Anticommuting sets for an Ising model with transverse fields on some sites on a strip of three triangles

Each site has a spin ½ with Pauli matrices X, Y, Z, and a string is a product of these. Enclose the lowest eigenvalue E₀ of
  (a) H = −Z₁Z₂ − Z₁Z₃ − Z₂Z₃ − Z₂Z₄ − Z₃Z₄ − 3Z₃Z₅ − Z₄Z₅ − 4X₁ − 2X₃
  (b) H = −Z₁Z₂ + 2Z₁Z₃ + 2Z₂Z₃ − Z₂Z₄ + 2Z₃Z₄ + 2Z₃Z₅ − Z₄Z₅ − 2X₂ − 2X₃
  (c) H = −Z₁Z₂ − Z₁Z₃ − Z₂Z₃ − Z₂Z₄ − Z₃Z₄ − Z₃Z₅ − Z₄Z₅ − 4X₃ − 2X₄

Bounds are rounded outwards (lower ones down, upper ones up). Percentages come from the rounded numbers as printed.

(a) Giving each term its own lowest eigenvalue, E₀ ≥ −15. These terms anticommute:
  Z₁Z₂ with X₁
  Z₁Z₃ with X₁, X₃
  Z₂Z₃ with X₃
  Z₃Z₄ with X₃
  Z₃Z₅ with X₃
A sum Σ aP of mutually anticommuting strings squares to Σ a², so it is at least −√(Σ a²). Splitting the terms into such groups,
  −4X₁ − Z₁Z₂ ≥ −√(16 + 1) = −√17
  −2X₃ − 3Z₃Z₅ ≥ −√(4 + 9) = −√13
  −Z₁Z₃ − Z₂Z₃ − Z₂Z₄ − Z₃Z₄ − Z₄Z₅ ≥ −5 (term by term)
and E₀ ≥ −5 − √13 − √17 ≥ −12.7287.

Putting a = ⟨P⟩ gives Σ⟨P⟩² ≤ 1 on any such set. These inequalities can be added with weights, even where the sets overlap. The weighted sets
  2 × {Z₁Z₂, X₁}
  2 × {Z₁Z₃, X₁}
  1 × {Z₂Z₃, X₃}
  1 × {Z₂Z₄}
  1 × {Z₃Z₄, X₃}
  3 × {Z₃Z₅, X₃}
  1 × {Z₄Z₅}
add up to 2⟨Z₁Z₂⟩² + 2⟨Z₁Z₃⟩² + ⟨Z₂Z₃⟩² + ⟨Z₂Z₄⟩² + ⟨Z₃Z₄⟩² + 3⟨Z₃Z₅⟩² + ⟨Z₄Z₅⟩² + 4⟨X₁⟩² + 5⟨X₃⟩² ≤ 11. By Cauchy–Schwarz, with each squared coupling divided by its coefficient in that sum,
  ⟨H⟩² ≤ 11·(1/2 + 1/2 + 1 + 1 + 1 + 9/3 + 1 + 16/4 + 4/5) = 704/5,
so E₀ ≥ −8√55/5 ≥ −11.8660.

For an upper bound, take these blocks side by side (unnormalized, with Z = 1 on ↑):
  3|↑↑⟩ + 2|↓↑⟩ on sites 1 and 2, with ⟨X₁⟩ = 12/13, ⟨Z₁⟩ = ⟨Z₁Z₂⟩ = 5/13, ⟨Z₂⟩ = 1
  5|↑↑↑⟩ + |↓↑↑⟩ on sites 3, 4 and 5, with ⟨X₃⟩ = 5/13, ⟨Z₃⟩ = ⟨Z₃Z₄⟩ = ⟨Z₃Z₅⟩ = 12/13, ⟨Z₄⟩ = ⟨Z₄Z₅⟩ = 1
A term's mean is the product of its parts' means in the blocks. This gives ⟨H⟩ = −5/13 − (5/13)·(12/13) − 12/13 − 1 − 12/13 − 3·(12/13) − 1 − 4·(12/13) − 2·(5/13) = −1997/169 ≤ −11.8165.

Hence −11.8660 ≤ E₀ ≤ −11.8165, a gap of 0.42% of the trial energy's depth below the spectrum's mean (at 0). Numerically (uncertified) E₀ ≈ −11.8332, so the lower bound has 66% of the slack.

(b) Term by term, E₀ ≥ −15. These terms anticommute:
  Z₁Z₂ with X₂
  Z₁Z₃ with X₃
  Z₂Z₃ with X₂, X₃
  Z₂Z₄ with X₂
  Z₃Z₄ with X₃
  Z₃Z₅ with X₃
Grouping the terms,
  −2X₂ + 2Z₂Z₃ ≥ −√(4 + 4) = −2√2
  −2X₃ + 2Z₁Z₃ ≥ −√(4 + 4) = −2√2
  −Z₁Z₂ − Z₂Z₄ + 2Z₃Z₄ + 2Z₃Z₅ − Z₄Z₅ ≥ −7 (term by term)
and E₀ ≥ −7 − 4√2 ≥ −12.6569.

The weighted sets
  1 × {Z₁Z₂, X₂}
  2 × {Z₁Z₃, X₃}
  2 × {Z₂Z₃, X₂}
  1 × {Z₂Z₄, X₂}
  2 × {Z₃Z₄, X₃}
  2 × {Z₃Z₅, X₃}
  1 × {Z₄Z₅}
add up to ⟨Z₁Z₂⟩² + 2⟨Z₁Z₃⟩² + 2⟨Z₂Z₃⟩² + ⟨Z₂Z₄⟩² + 2⟨Z₃Z₄⟩² + 2⟨Z₃Z₅⟩² + ⟨Z₄Z₅⟩² + 4⟨X₂⟩² + 6⟨X₃⟩² ≤ 11. By Cauchy–Schwarz,
  ⟨H⟩² ≤ 11·(1 + 4/2 + 4/2 + 1 + 4/2 + 4/2 + 1 + 4/4 + 4/6) = 418/3,
so E₀ ≥ −11.8040.

For an upper bound, take these blocks side by side:
  7|↓↑↓⟩ + |↓↓↓⟩ on sites 1, 3 and 5, with ⟨Z₁⟩ = ⟨Z₅⟩ = −1, ⟨X₃⟩ = 7/25, ⟨Z₃⟩ = 24/25, ⟨Z₁Z₃⟩ = ⟨Z₃Z₅⟩ = −24/25
  |↑↓⟩ + 4|↓↓⟩ on sites 2 and 4, with ⟨X₂⟩ = 8/17, ⟨Z₂⟩ = −15/17, ⟨Z₄⟩ = −1, ⟨Z₂Z₄⟩ = 15/17
This gives ⟨H⟩ = −(−1)·(−15/17) + 2·(−24/25) + 2·(−15/17)·(24/25) − 15/17 + 2·(24/25)·(−1) + 2·(−24/25) − (−1)·(−1) − 2·(8/17) − 2·(7/25) = −11.72.

Hence −11.8040 ≤ E₀ ≤ −11.72, a gap of 0.72% of the trial energy's depth below the spectrum's mean (at 0). Numerically E₀ ≈ −11.7278, so the lower bound has 91% of the slack.

(c) Term by term, E₀ ≥ −13. These terms anticommute:
  Z₁Z₃ with X₃
  Z₂Z₃ with X₃
  Z₂Z₄ with X₄
  Z₃Z₄ with X₃, X₄
  Z₃Z₅ with X₃
  Z₄Z₅ with X₄
Grouping the terms,
  −4X₃ − Z₁Z₃ ≥ −√(16 + 1) = −√17
  −2X₄ − Z₂Z₄ ≥ −√(4 + 1) = −√5
  −Z₁Z₂ − Z₂Z₃ − Z₃Z₄ − Z₃Z₅ − Z₄Z₅ ≥ −5 (term by term)
and E₀ ≥ −5 − √5 − √17 ≥ −11.3592.

The weighted sets
  2 × {Z₁Z₂}
  3 × {Z₁Z₃, X₃}
  3 × {Z₂Z₃, X₃}
  3 × {Z₂Z₄, X₄}
  3 × {Z₃Z₄, X₃}
  3 × {Z₃Z₅, X₃}
  3 × {Z₄Z₅, X₄}
add up to 2⟨Z₁Z₂⟩² + 3⟨Z₁Z₃⟩² + 3⟨Z₂Z₃⟩² + 3⟨Z₂Z₄⟩² + 3⟨Z₃Z₄⟩² + 3⟨Z₃Z₅⟩² + 3⟨Z₄Z₅⟩² + 12⟨X₃⟩² + 6⟨X₄⟩² ≤ 20. By Cauchy–Schwarz,
  ⟨H⟩² ≤ 20·(1/2 + 1/3 + 1/3 + 1/3 + 1/3 + 1/3 + 1/3 + 16/12 + 4/6) = 90,
so E₀ ≥ −3√10 ≥ −9.4869.

For an upper bound, take these blocks side by side:
  5|↑↑↑⟩ + 2|↑↓↑⟩ on sites 1, 3 and 5, with ⟨Z₁⟩ = ⟨Z₅⟩ = 1, ⟨X₃⟩ = 20/29, ⟨Z₃⟩ = ⟨Z₁Z₃⟩ = ⟨Z₃Z₅⟩ = 21/29
  3|↑↑⟩ + |↑↓⟩ on sites 2 and 4, with ⟨Z₂⟩ = 1, ⟨X₄⟩ = 3/5, ⟨Z₄⟩ = ⟨Z₂Z₄⟩ = 4/5
This gives ⟨H⟩ = −1 − 21/29 − 21/29 − 4/5 − (21/29)·(4/5) − 21/29 − 4/5 − 4·(20/29) − 2·(3/5) = −270/29 ≤ −9.3103.

Hence −9.4869 ≤ E₀ ≤ −9.3103, a gap of 1.9% of the trial energy's depth below the spectrum's mean (at 0). Numerically E₀ ≈ −9.3295, so the lower bound has 89% of the slack.